Casimir inequalities for a spin-½ Heisenberg strip with four sites, two pentagons and two hexagons per cell

Each cell n ∈ ℤ has spins aₙ, bₙ, cₙ and dₙ of length ½ (ħ = 1), and

H = Σₙ [aₙ·bₙ + aₙ·cₙ + bₙ·aₙ₊₁ + cₙ·dₙ + cₙ·cₙ₊₁ + dₙ·bₙ₊₁].

Bound the ground-state energy per cell, e, in exact rationals by adding angular momenta.

Bounds and percentage ranges are rounded outwards (lower ends down, upper ends up), but a fraction's decimal after ≈ is rounded to the nearest. The gap and percentages come from the printed bounds.

Averaged over n, let x = ⟨aₙ·bₙ⟩, y = ⟨aₙ·cₙ⟩, z = ⟨bₙ·aₙ₊₁⟩, u = ⟨cₙ·dₙ⟩, v = ⟨cₙ·cₙ₊₁⟩ and w = ⟨dₙ·bₙ₊₁⟩, so that e = x + y + z + u + v + w. A block here is two groups of spins, with one coupling inside each and one between them. The pairs in a group of total length A add up to [A(A + 1) − Σs(s + 1)]/2, and groups of lengths A ≥ B have a scalar product in [−B(A + 1), AB]. A block's lowest level is a linear inequality on the means, and a linear program combines these.

Single bonds give x ≥ −3/4, y ≥ −3/4, z ≥ −3/4, u ≥ −3/4, v ≥ −3/4 and w ≥ −3/4, so e ≥ −3/4 − 3/4 − 3/4 − 3/4 − 3/4 − 3/4 = −9/2 = −4.5.

Blocks of three spins:
- a₁·(b₁ + c₁) ≥ −½×(1 + 1), so x + y ≥ −1 (the last optimum had −3/2).
- b₂·(d₁ + a₃) ≥ −½×(1 + 1), so z + w ≥ −1 (was −3/2).
- c₁·(d₁ + c₂) ≥ −½×(1 + 1), so u + v ≥ −1 (was −3/2).
Then e = (x + y) + (z + w) + (u + v) ≥ −1 − 1 − 1 = −3. An optimal point is x = −1/2, y = −1/2, z = −1/2, u = −1/2, v = −1/2, w = −1/2.

Blocks of four spins:
- b₂·(d₁ + a₂ + a₃) ≥ −½×(3/2 + 1), so x + z + w ≥ −5/4 (was −3/2).
- c₂·(c₁ + a₂ + d₂) ≥ −½×(3/2 + 1), so y + u + v ≥ −5/4 (was −3/2).
Then e = (x + z + w) + (y + u + v) ≥ −5/4 − 5/4 = −5/2 = −2.5. An optimal point is x = −1/4, y = −5/12, z = −7/12, u = −5/12, v = −5/12, w = −5/12. Such blocks of five or six gain nothing in x, y, z, u, v and w alone.

All two-group blocks of up to six among nine consecutive spins (ordered a₁, b₁, c₁, d₁, a₂, …), with 32 unknowns, give e ≥ −2.2771 from 30 inequalities, a separate certificate that is not printed.

From above, take products of blocks in which two groups at full length are coupled to their least total spin. The projection theorem gives the moments, and a bond between blocks has their product. Periods of 1 and 2 cells were searched.
- Single spins, repeated every cell: point a₁, d₁ up and b₁, c₁ down. Then x = −1/4, y = −1/4, z = −1/4, u = −1/4, v = 1/4 and w = −1/4, so e ≤ −1.
- Pairs, repeated every cell: couple a₁ with b₁ to a singlet, so that ⟨a₁·b₁⟩ = −3/4; likewise c₁ with d₁. Then x = −3/4, y = 0, z = 0, u = −3/4, v = 0 and w = 0, so e ≤ −3/2 = −1.5.
- Up to five spins, repeated every two cells: couple a₁ + d₁ (spin 1) with c₁ to total spin ½, pointing up, so that, for example, ⟨a₁·c₁⟩ = −1/2, ⟨aᶻ₁⟩ = 1/3 and ⟨cᶻ₁⟩ = −1/6; likewise b₁ + b₂ with a₂, pointing down; couple c₂ with d₂ to a singlet, so that ⟨c₂·d₂⟩ = −3/4. Then x = (−1/9 − 1/2)/2 = −11/36, y = (−1/2 + 0)/2 = −1/4, z = (−1/2 − 1/9)/2 = −11/36, u = (−1/2 − 3/4)/2 = −5/8, v = 0 and w = (−1/9 + 0)/2 = −1/18, so e ≤ −37/24 ≈ −1.5417.

Numerically, locally translation-invariant density matrices on 11 spins certify e ≥ −2.038 (0.8 s for the best cluster tried), and a matrix-product state of bond dimension 32 certifies e ≤ −1.963 (1 s). The gap between the rational bounds −2.2771 (from all two-group blocks) and −37/24 is 0.735, about 37% of |e| ≈ 1.963. By the numerical bounds, the rational lower bound's own error is 32 to 43% of that gap.

The matrix-product state has x = −0.3159, y = −0.2773, z = −0.3938, u = −0.4946, v = −0.1617 and w = −0.3206 (uncertified). Its excess over −5/2 is the sum of each inequality's slack times its multiplier:

inequality | slack | multiplier | product
x + z + w ≥ −5/4 | 0.2197 | 1 | 0.2197
y + u + v ≥ −5/4 | 0.3164 | 1 | 0.3164

These products, from the rounded means, add up to 0.5361.

With coupling J on the w bonds, e = x + y + z + u + v + Jw. Keep to coupled pairs. Other blocks then matter too:
- b₁·(a₁ + a₂) ≥ −½×(1 + 1), so x + z ≥ −1.

J | optimal x, y, z, u, v, w | e ≥
0 to 1 | −3/4, −1/4, −1/4, −3/4, −1/4, −1/4 | −9/4 − (1/4)J
1 to 4 | −1/4, −3/4, −1/4, −1/4, −1/4, −3/4 | −7/4 − (3/4)J